Intermediate Hamiltonians for a Molière-type screened nucleus

In the continuum in three dimensions, H = −½∇² + V(r) in atomic units, with V(r) = −50(0.35e^(−r) + 0.55e^(−4r) + 0.1e^(−20r))/r. Bound the lowest level E with ℓ = 2 and with ℓ = 3, by splitting off a solvable Coulomb Hamiltonian H₀ and projecting the rest on N functions. Errors, in brackets, are relative to the binding energy.

Bounds are rounded outwards (lower ones down, upper ones up), and the Sturmians' κ and Z in the safe direction. Errors come from the printed numbers.

Write H = H₀ + W with W > 0. By Cauchy–Schwarz, W ≥ Σ|i⟩(B⁻¹)ᵢⱼ⟨j| for any N functions, where Bᵢⱼ = ⟨i|1/W|j⟩. Bazley takes H₀'s lowest eigenstates, so the levels are bounded below by those of an N×N matrix, but capped at the first level of H₀ that is left out. Ritz's upper bound uses ⟨i|W|j⟩ in place of B⁻¹. Integrals and eigenvalues are enclosed in interval arithmetic, and errors are measured from the middle of a validated node count's interval. The tables give that matrix's lowest eigenvalue, the cap, and the resulting bounds.

For ℓ = 2, −27.4713 < E < −27.4712, and the next level is between −3.625 and −3.624. The base potential −50/r leaves W = 5(10 − 3.5e^(−r) − 5.5e^(−4r) − e^(−20r))/r. H₀'s levels begin −1250/9, −625/8 and −50, and its first two reduced radial functions are r³e^(−50r/3) and (1 − 25r/6)r³e^(−25r/2). In the first, ⟨1/W⟩ ≈ 0.00876376, whose inverse 114.106 replaces ⟨W⟩ ≈ 117.298. For N = 2, with normalized functions, B ≈ [[0.0087637580, −0.0012469168], [−0.0012469168, 0.012571814]] and B⁻¹ ≈ [[115.7396, 11.47946], [11.47946, 80.68159]].
N | matrix's lowest | cap | lower | Ritz | lower, next level
1 | −24.78 | −625/8 | −78.2 (185%) | −21.5 (22%) | −78.2 (2060%)
2 | −27.5293 | −50 | −50.0 (82%) | −27.30 (0.62%) | −50.0 (1280%)
3 | −27.5342 | −625/18 | −34.8 (27%) | −27.33 (0.51%) | −34.8 (860%)
4 | −27.5358 | −1250/49 | −27.536 (0.24%) | −27.36 (0.40%) | −25.6 (606%)
6 | −27.53503 | −1250/81 | −27.536 (0.24%) | −27.385 (0.31%) | −15.5 (328%)
The cap sets the lower bound on E at N = 1, 2 and 3.

Bound Coulomb states are not complete, but the Sturmians Sₙ, which are r³ e^(−κr) times Laguerre polynomials orthonormal in the weight 1/r, are. With a base −Z/r, they make H₀ + ½κ² diagonal, with entries κ(n + 3) − Z for n = 0, 1, …. Projecting W on Sₙ/r then proves E ≥ −½κ² if that diagonal plus B⁻¹ is positive, and no omitted entry is negative. Any Z ≥ 50 keeps W positive, and Z is taken about as large as the omitted entries allow. The Ritz column uses its own κ, at which −½κ² is its result. For N = 1, κ = 12.5 and Z = 50 give the entries −12.5 and 0, and B⁻¹ ≈ 23.3523 lifts the first to 11. For N = 2, κ = 10 and Z = 50 give the entries −20, −10 and 0. Then B ≈ [[0.0379713, 0.00798610], [0.00798610, 0.0377659]], and the sum [[7.56147, −5.82824], [−5.82824, 17.7114]] has determinant 100.
N | κ | Z | lower | Sturmian Ritz | time
1 | 12.5 | 50 | −78.2 (185%) | none found | 0.1 s
2 | 10 | 50 | −50.0 (82%) | −19.5 (29%) | 0.3 s
3 | 8.34 | 50 | −34.8 (27%) | −24.8 (9.7%) | 0.5 s
4 | 7.436 | 52 | −27.65 (0.65%) | −26.57 (3.3%) | 0.7 s
6 | 7.4144 | 66 | −27.487 (0.057%) | −27.35 (0.44%) | 1.2 s
From below, six Sturmians beat the best result with six bound states.

For ℓ = 3, −0.44446 < E < −0.44445. With the base −50/r, H₀'s levels begin −625/8, −50 and −625/18, and its first two reduced radial functions are r⁴e^(−25r/2) and (1 − 5r/2)r⁴e^(−10r). In the first, ⟨1/W⟩ ≈ 0.01150673, whose inverse 86.9057 replaces ⟨W⟩ ≈ 89.9355. For N = 2, with normalized functions, B ≈ [[0.011506727, −0.0019200305], [−0.0019200305, 0.016409888]] and B⁻¹ ≈ [[88.63618, 10.37083], [10.37083, 62.15230]].
N | matrix's lowest | cap | lower | Ritz
1 | 8.781 | −50 | −50.0 (11100%) | 11.9 (2780%)
2 | 0.928 | −625/18 | −34.8 (7730%) | 1.22 (374%)
3 | −0.1705 | −1250/49 | −25.6 (5660%) | −0.095 (79%)
4 | −0.3981 | −625/32 | −19.6 (4310%) | −0.386 (13%)
6 | −0.443953 | −12.5 | −12.5 (2710%) | −0.4421 (0.53%)
The cap sets the lower bound on E at N = 1, 2, 3, 4 and 6.

With Sturmians, the entries are κ(n + 4) − Z. For N = 1, κ = 10 and Z = 50 give the entries −10 and 0, and B⁻¹ ≈ 30.9092 lifts the first to 21. For N = 2, κ = 8.34 and Z = 50 give the entries −16.64, −8.3 and 0.04. Then B ≈ [[0.0299870, 0.00419877], [0.00419877, 0.0300196]], and the sum [[17.3739, −4.75745], [−4.75745, 25.6770]] has determinant 420.
N | κ | Z | lower | Sturmian Ritz | time
1 | 10 | 50 | −50.0 (11100%) | none found | 80 ms
2 | 8.34 | 50 | −34.8 (7730%) | none found | 0.3 s
3 | 7.15 | 50 | −25.6 (5660%) | none found | 0.4 s
4 | 6.25 | 50 | −19.6 (4310%) | none found | 0.6 s
6 | 5 | 50 | −12.5 (2710%) | none found | 1.1 s
From below, these Sturmians don't beat the best result with six bound states.